Ising sawtooth chain, with J₁, J₂, J₃ and h

Each cell of an infinite sawtooth chain has spins a and b, each ±1. A prime marks a spin of the previous cell, and a double prime one of the cell before that. The energy is the sum over cells of w = J₁aa′ + J₂(ab + ab′) + J₃bb″ − h(a + b). Bound the least energy per cell, E₀, over all sequences, for (J₁, J₂, J₃, h) = (−3, 3, 2, 4), (2, −1, 5, 2) and (−1, 3, 2, 4).

Write a cell (a, b) as U = ++, X = +−, Y = −+ or D = −−. A sequence is a walk v → v′ on 16 states, the last two cells, and w(x) is the cost of appending x. For any function u, u(v′) − u(v) telescopes, so E₀ ≥ min [w + u(v′) − u(v)] over all steps. Any cycle's mean cost is an upper bound, and the best u reaches the minimum mean cycle.

For (−3, 3, 2, 4), no step is cheaper than appending U to XX, so E₀ ≥ −3 − 2 − 8 = −13. Let fₖ(v) = min [w + fₖ₋₁(v′)], with f₀ = 0, be the least cost of k steps from v.

v | w(U) | w(X) | w(Y) | w(D) | f₁ | f₂ | f₃ | f₄
UU | −3 | −5 | −1 | 9 | −5 | −16 | −29 | −36
UX | −9 | −11 | 5 | 15 | −11 | −24 | −31 | −38
UY | 3 | 1 | −7 | 3 | −7 | −14 | −23 | −30
UD | −3 | −5 | −1 | 9 | −5 | −18 | −25 | −32
XU | −7 | −1 | −5 | 13 | −7 | −12 | −25 | −36
XX | −13 | −7 | 1 | 19 | −13 | −20 | −27 | −38
XY | −1 | 5 | −11 | 7 | −11 | −18 | −25 | −34
XD | −7 | −1 | −5 | 13 | −7 | −16 | −23 | −32
YU | −3 | −5 | −1 | 9 | −5 | −16 | −29 | −36
YX | −9 | −11 | 5 | 15 | −11 | −24 | −31 | −38
YY | 3 | 1 | −7 | 3 | −7 | −14 | −23 | −30
YD | −3 | −5 | −1 | 9 | −5 | −18 | −25 | −32
DU | −7 | −1 | −5 | 13 | −7 | −12 | −25 | −36
DX | −13 | −7 | 1 | 19 | −13 | −20 | −27 | −38
DY | −1 | 5 | −11 | 7 | −11 | −18 | −25 | −34
DD | −7 | −1 | −5 | 13 | −7 | −16 | −23 | −32

Cutting the walk into free pieces of k steps gives E₀ ≥ min fₖ/k = −13, −12, −31/3, −19/2. Karp's algorithm finds the cycle (UUXX), which gives E₀ ≤ −9, leaving gaps of 18%, 14%, 6.1%, 2.3%. Gaps are relative to the full range of the energy per cell, from the minimum to the maximum mean cycle, 22. Take u = min [fₖ + 9k] over k = 0 to 4. Then no excess Δ = w + u(v′) − u(v) + 9 is negative:

v | u | Δ(U) | Δ(X) | Δ(Y) | Δ(D)
UU | −2 | 6 | 0 | 10 | 20
UX | −6 | 6 | 0 | 18 | 30
UY | 0 | 10 | 4 | 2 | 12
UD | 0 | 6 | 0 | 6 | 18
XU | 0 | 0 | 2 | 4 | 22
XX | −4 | 0 | 2 | 12 | 32
XY | −2 | 8 | 10 | 0 | 18
XD | 0 | 2 | 4 | 2 | 22
YU | −2 | 6 | 0 | 10 | 20
YX | −6 | 6 | 0 | 18 | 30
YY | 0 | 10 | 4 | 2 | 12
YD | 0 | 6 | 0 | 6 | 18
DU | 0 | 0 | 2 | 4 | 22
DX | −4 | 0 | 2 | 12 | 32
DY | −2 | 8 | 10 | 0 | 18
DD | 0 | 2 | 4 | 2 | 22

Δ vanishes along XX → XU → UU → UX → XX, which repeats (UUXX), so E₀ = J₁ − J₃ − h = −9. No other cycle ties. A cheapest fault, …(UUXX) X (UUXX)…, pays 2 on XX → XX. Now vary h ≥ 0 alone. As E₀ is concave, certificates at the crossings and limits (not shown) prove the whole table.

a ground state | E₀ | range
(X) | −7 | 0 ≤ h ≤ 2
(UUXX) | −5 − h | 2 ≤ h ≤ 10
(U) | 5 − 2h | h ≥ 10

For (2, −1, 5, 2), no step is cheaper than appending U to XY, so E₀ ≥ −2 − 2 − 5 − 4 = −13.

v | w(U) | w(X) | w(Y) | w(D) | f₁ | f₂ | f₃ | f₄
UU | 1 | −3 | 5 | −3 | −3 | −8 | −19 | −28
UX | 3 | −1 | 3 | −5 | −5 | −16 | −25 | −28
UY | −3 | −7 | 9 | 1 | −7 | −12 | −23 | −32
UD | −1 | −5 | 7 | −1 | −5 | −12 | −25 | −28
XU | −9 | 7 | −5 | 7 | −9 | −12 | −17 | −28
XX | −7 | 9 | −7 | 5 | −7 | −20 | −23 | −28
XY | −13 | 3 | −1 | 11 | −13 | −16 | −21 | −32
XD | −11 | 5 | −3 | 9 | −11 | −20 | −23 | −28
YU | 1 | −3 | 5 | −3 | −3 | −8 | −19 | −28
YX | 3 | −1 | 3 | −5 | −5 | −16 | −25 | −28
YY | −3 | −7 | 9 | 1 | −7 | −12 | −23 | −32
YD | −1 | −5 | 7 | −1 | −5 | −12 | −25 | −28
DU | −9 | 7 | −5 | 7 | −9 | −12 | −17 | −28
DX | −7 | 9 | −7 | 5 | −7 | −20 | −23 | −28
DY | −13 | 3 | −1 | 11 | −13 | −16 | −21 | −32
DD | −11 | 5 | −3 | 9 | −11 | −20 | −23 | −28

So E₀ ≥ min fₖ/k = −13, −10, −25/3, −8. Karp's algorithm finds the cycle (UUXD), which gives E₀ ≤ −7, leaving gaps of 38%, 19%, 8.3%, 6.3%. Gaps are relative to the full range, 16. Take u = min [fₖ + 7k] over k = 0 to 4. Then no excess Δ = w + u(v′) − u(v) + 7 is negative:

v | u | Δ(U) | Δ(X) | Δ(Y) | Δ(D)
UU | 0 | 8 | 0 | 8 | 0
UX | −4 | 12 | 4 | 8 | 0
UY | −4 | 8 | 0 | 16 | 8
UD | −4 | 8 | 0 | 12 | 4
XU | −2 | 0 | 12 | 0 | 12
XX | −6 | 4 | 16 | 0 | 12
XY | −6 | 0 | 12 | 8 | 20
XD | −6 | 0 | 12 | 4 | 16
YU | 0 | 8 | 0 | 8 | 0
YX | −4 | 12 | 4 | 8 | 0
YY | −4 | 8 | 0 | 16 | 8
YD | −4 | 8 | 0 | 12 | 4
DU | −2 | 0 | 12 | 0 | 12
DX | −6 | 4 | 16 | 0 | 12
DY | −6 | 0 | 12 | 8 | 20
DD | −6 | 0 | 12 | 4 | 16

Δ vanishes along XD → DU → UU → UX → XD, which repeats (UUXD), so E₀ = (2J₂ − 2J₃ − h)/2 = −7. Other cycles, such as (UDXY), (UYXD) and (UUDXYUXD), have no excess either. In all, 13 steps on 10 states lie on such cycles. The largest eigenvalue of their adjacency matrix is the root 1.2720 of x⁴ − x² − 1, whose logarithm, 0.241, is the residual entropy per cell. Now vary J₂ alone.

a ground state | E₀ | range
(U) | 3 + 2J₂ | J₂ ≤ −9
(UUXD) | J₂ − 6 | −9 ≤ J₂ ≤ −1
(UYXD) | −7 | −1 ≤ J₂ ≤ 1
(UYXX) | −6 − J₂ | 1 ≤ J₂ ≤ 13
(X) | 7 − 2J₂ | J₂ ≥ 13

For (−1, 3, 2, 4), no step is cheaper than appending U to XX, so E₀ ≥ −1 − 2 − 8 = −11.

v | w(U) | w(X) | w(Y) | w(D) | f₁ | f₂ | f₃ | f₄
UU | −1 | −3 | −3 | 7 | −3 | −12 | −23 | −30
UX | −7 | −9 | 3 | 13 | −9 | −20 | −27 | −32
UY | 1 | −1 | −5 | 5 | −5 | −10 | −21 | −28
UD | −5 | −7 | 1 | 11 | −7 | −18 | −25 | −30
XU | −5 | 1 | −7 | 11 | −7 | −12 | −19 | −28
XX | −11 | −5 | −1 | 17 | −11 | −18 | −23 | −30
XY | −3 | 3 | −9 | 9 | −9 | −14 | −19 | −30
XD | −9 | −3 | −3 | 15 | −9 | −16 | −21 | −28
YU | −1 | −3 | −3 | 7 | −3 | −12 | −23 | −30
YX | −7 | −9 | 3 | 13 | −9 | −20 | −27 | −32
YY | 1 | −1 | −5 | 5 | −5 | −10 | −21 | −28
YD | −5 | −7 | 1 | 11 | −7 | −18 | −25 | −30
DU | −5 | 1 | −7 | 11 | −7 | −12 | −19 | −28
DX | −11 | −5 | −1 | 17 | −11 | −18 | −23 | −30
DY | −3 | 3 | −9 | 9 | −9 | −14 | −19 | −30
DD | −9 | −3 | −3 | 15 | −9 | −16 | −21 | −28

So E₀ ≥ min fₖ/k = −11, −10, −9, −8. Karp's algorithm finds the cycle (UUXX), which gives E₀ ≤ −7, leaving gaps of 18%, 14%, 9.1%, 4.5%. Gaps are relative to the full range, 22. Take u = min [fₖ + 7k] over k = 0 to 4. Then no excess Δ = w + u(v′) − u(v) + 7 is negative:

v | u | Δ(U) | Δ(X) | Δ(Y) | Δ(D)
UU | −2 | 6 | 0 | 6 | 12
UX | −6 | 6 | 0 | 14 | 24
UY | 0 | 6 | 0 | 2 | 8
UD | −4 | 6 | 0 | 10 | 20
XU | 0 | 0 | 2 | 0 | 14
XX | −4 | 0 | 2 | 8 | 26
XY | −2 | 4 | 6 | 0 | 14
XD | −2 | 0 | 2 | 4 | 22
YU | −2 | 6 | 0 | 6 | 12
YX | −6 | 6 | 0 | 14 | 24
YY | 0 | 6 | 0 | 2 | 8
YD | −4 | 6 | 0 | 10 | 20
DU | 0 | 0 | 2 | 0 | 14
DX | −4 | 0 | 2 | 8 | 26
DY | −2 | 4 | 6 | 0 | 14
DD | −2 | 0 | 2 | 4 | 22

Δ vanishes along XX → XU → UU → UX → XX, which repeats (UUXX), so E₀ = J₁ − J₃ − h = −7. Other cycles, such as (UYXX), have no excess either. In all, 7 steps on 6 states lie on such cycles. The largest eigenvalue of their adjacency matrix is the root 1.1892 of x⁴ − 2, whose logarithm, 0.173, is the residual entropy per cell. Now vary J₂ alone.

a ground state | E₀ | range
(U) | 2J₂ − 7 | J₂ ≤ 0
(UUXX) | −7 | 0 ≤ J₂ ≤ 3
(UYXX) | −4 − J₂ | 3 ≤ J₂ ≤ 5
(X) | 1 − 2J₂ | J₂ ≥ 5